The first gap of a non-separable two-dimensional optical lattice, without searching the zone

An atom in the infinite continuum has H = −(∂x² + ∂y²) + V, of period 2π in each coordinate, with

V = −1.5 C₁ − 1.5 C₂ − 0.3 C₃
C₁ = cos x
C₂ = cos y
C₃ = cos x cos y

All quantities are dimensionless, and Eₙ(k) is the nth Bloch level. Bound Δ = min E₂(k) − max E₁(k).

Bounds are rounded outwards (lower ones down, upper ones up). Percentages and bounds on Δ come from the printed numbers.

First compare with separable potentials. For factors in [−1, 1], a product falls short of 1 by at most the sum of their shortfalls, and is at most the mean of their squares. Both bounds are exact at the origin:

−1 + cos x + cos y ≤ C₃ ≤ 1/2 + (1/4) cos 2x + (1/4) cos 2y
V ≥ V₋ = −0.15 − 1.5 cos x − 0.075 cos 2x − 1.5 cos y − 0.075 cos 2y
V ≤ V₊ = 0.3 − 1.8 cos x − 1.8 cos y

Their bands are sums of one-dimensional bands, whose edges are periodic or antiperiodic levels. Leaving out the constants:

axis | V₋: band 1 starts above | V₋: band 2 starts above | V₊: band 1 ends below
x | −0.729 | 0.654 | −0.915
y | −0.729 | 0.654 | −0.915

So E₁ ≤ 0.3 − 0.915 − 0.915 = −1.53 and, exciting along x, E₂ ≥ −0.15 + 0.654 − 0.729 = −0.225. That proves Δ ≥ 1.305.

Next put walls at x, y = ±π. Every Bloch state is allowed by free (Neumann) walls, and every state within hard (Dirichlet) walls obeys any Bloch condition. So at all k, E₂ is at least the second free level N₂, and E₁ at most the first hard level D₁. The box's states separate by parity. Term by term, V ≥ v = −(1.5×1 + 1.5×1 + 0.3×1) = −3.3.

The factor cosⁿ(x/2) vanishes on the walls, and has ⟨−∂x²⟩ = n²/(8n − 4) and ⟨cos hx⟩ = n!²/[(n − h)!(n + h)!]. The product with n = 3 and 3 has kinetic energy 9/20 + 9/20, and ⟨C₁⟩ = 3/4, ⟨C₂⟩ = 3/4 and ⟨C₃⟩ = 9/16. So D₁ ≤ −1.518.

N₂ is the least of the second all-even free level and the other parities' lowest ones. To see how one is bounded, take the lowest that is odd only in x.

function | kinetic energy t | mean square
f₁ = sin(x/2) | 0.25 | 1/2
f₂ = sin(x/2) cos y | 1.25 | 1/4
f₃ = sin(3x/2) | 2.25 | 1/2
f₄ = sin(3x/2) cos y | 3.25 | 1/4
f₅ = sin(x/2) cos 2y | 4.25 | 1/4
f₆ = sin(3x/2) cos 2y | 6.25 | 1/4

C₁f₁ = −(1/2) f₁ + (1/2) f₃
C₂f₁ = f₂
C₃f₁ = −(1/2) f₂ + (1/2) f₄
Vf₁ = 0.75 f₁ − 1.35 f₂ − 0.75 f₃ − 0.15 f₄
C₁f₂ = −(1/2) f₂ + (1/2) f₄
C₂f₂ = (1/2) f₁ + (1/2) f₅
C₃f₂ = −(1/4) f₁ + (1/4) f₃ − (1/4) f₅ + (1/4) f₆
Vf₂ = −0.675 f₁ + 0.75 f₂ − 0.075 f₃ − 0.75 f₄ − 0.675 f₅ − 0.075 f₆

Orthogonal to f₁ and f₂, H ≥ t + v ≥ 2.25 − 3.3 = −1.05. So E = −1.37 is a lower bound if the Schur complement of H − E on f₁ and f₂ is nonnegative. Each other function lowers that by at most the product of its couplings over t + v − E, which leaves 1/2 × [[a, b], [b, c]], with
a = 2.37 − 0.5625/0.32 − 0.01125/1.32 ≥ 0.603
c = 1.685 − 0.005625/0.32 − 0.28125/1.32 − 0.2278125/2.32 − 0.0028125/4.32 ≥ 1.355
|b| = |−0.675 − 0.05625/0.32 − 0.05625/1.32| ≤ 0.894
As a > 0 and ac ≥ b², this level is at least −1.37. That is no better than the −0.225 from V₋.

In large bases of sines and cosines, Ritz's method and a Schur complement, with V ≥ −3.3 on the omitted functions, give:

walls | first function | its energy | lowest level | second level
free | 1 | 0 | [−1.569, −1.568] | [0.850, 0.851]
free | sin(y/2) | 1 | [−0.09157, −0.09156] | –
free | sin(x/2) | 1 | [−0.09157, −0.09156] | –
free | sin(x/2) sin(y/2) | 1.925 | [1.256, 1.257] | –
hard | cos(x/2) cos(y/2) | −1.075 | [−1.55166, −1.55165] | –

So N₂ ≥ −0.09157, from the sin(x/2) level, D₁ ≤ −1.55165, and Δ ≥ 1.46008. Conversely, E₂ ≤ −0.09156 at k = (1/2, 0) and E₁ ≥ −1.55166 at (1/2, 1/2), so Δ ≤ 1.46010. Reflected in the walls, a box's states are Bloch states, and here the walls lose nothing within the precision. Smaller bases, with at least one function for each level, fall short of that upper bound on Δ as follows.

kinetic energy up to | free functions | N₂ ≥ | D₁ ≤ | Δ ≥ | relative shortfall | time
1 | 6 | −2.37 | −1.07 | −1.30 | 189% | 11 ms
2.5 | 13 | −0.95 | −1.50 | 0.55 | 62% | 29 ms
5 | 22 | −0.129 | −1.536 | 1.407 | 3.6% | 12 ms
10 | 39 | −0.09210 | −1.55149 | 1.45939 | 0.049% | 18 ms
20 | 71 | −0.09157 | −1.55165 | 1.46008 | 0.0014% | 32 ms

Moving one pair of walls to 0 and 2π gives N₂ ≥ −1.561 and D₁ ≤ −0.079 for x; N₂ ≥ −1.561 and D₁ ≤ −0.079 for y. Each of these fails to separate the bands.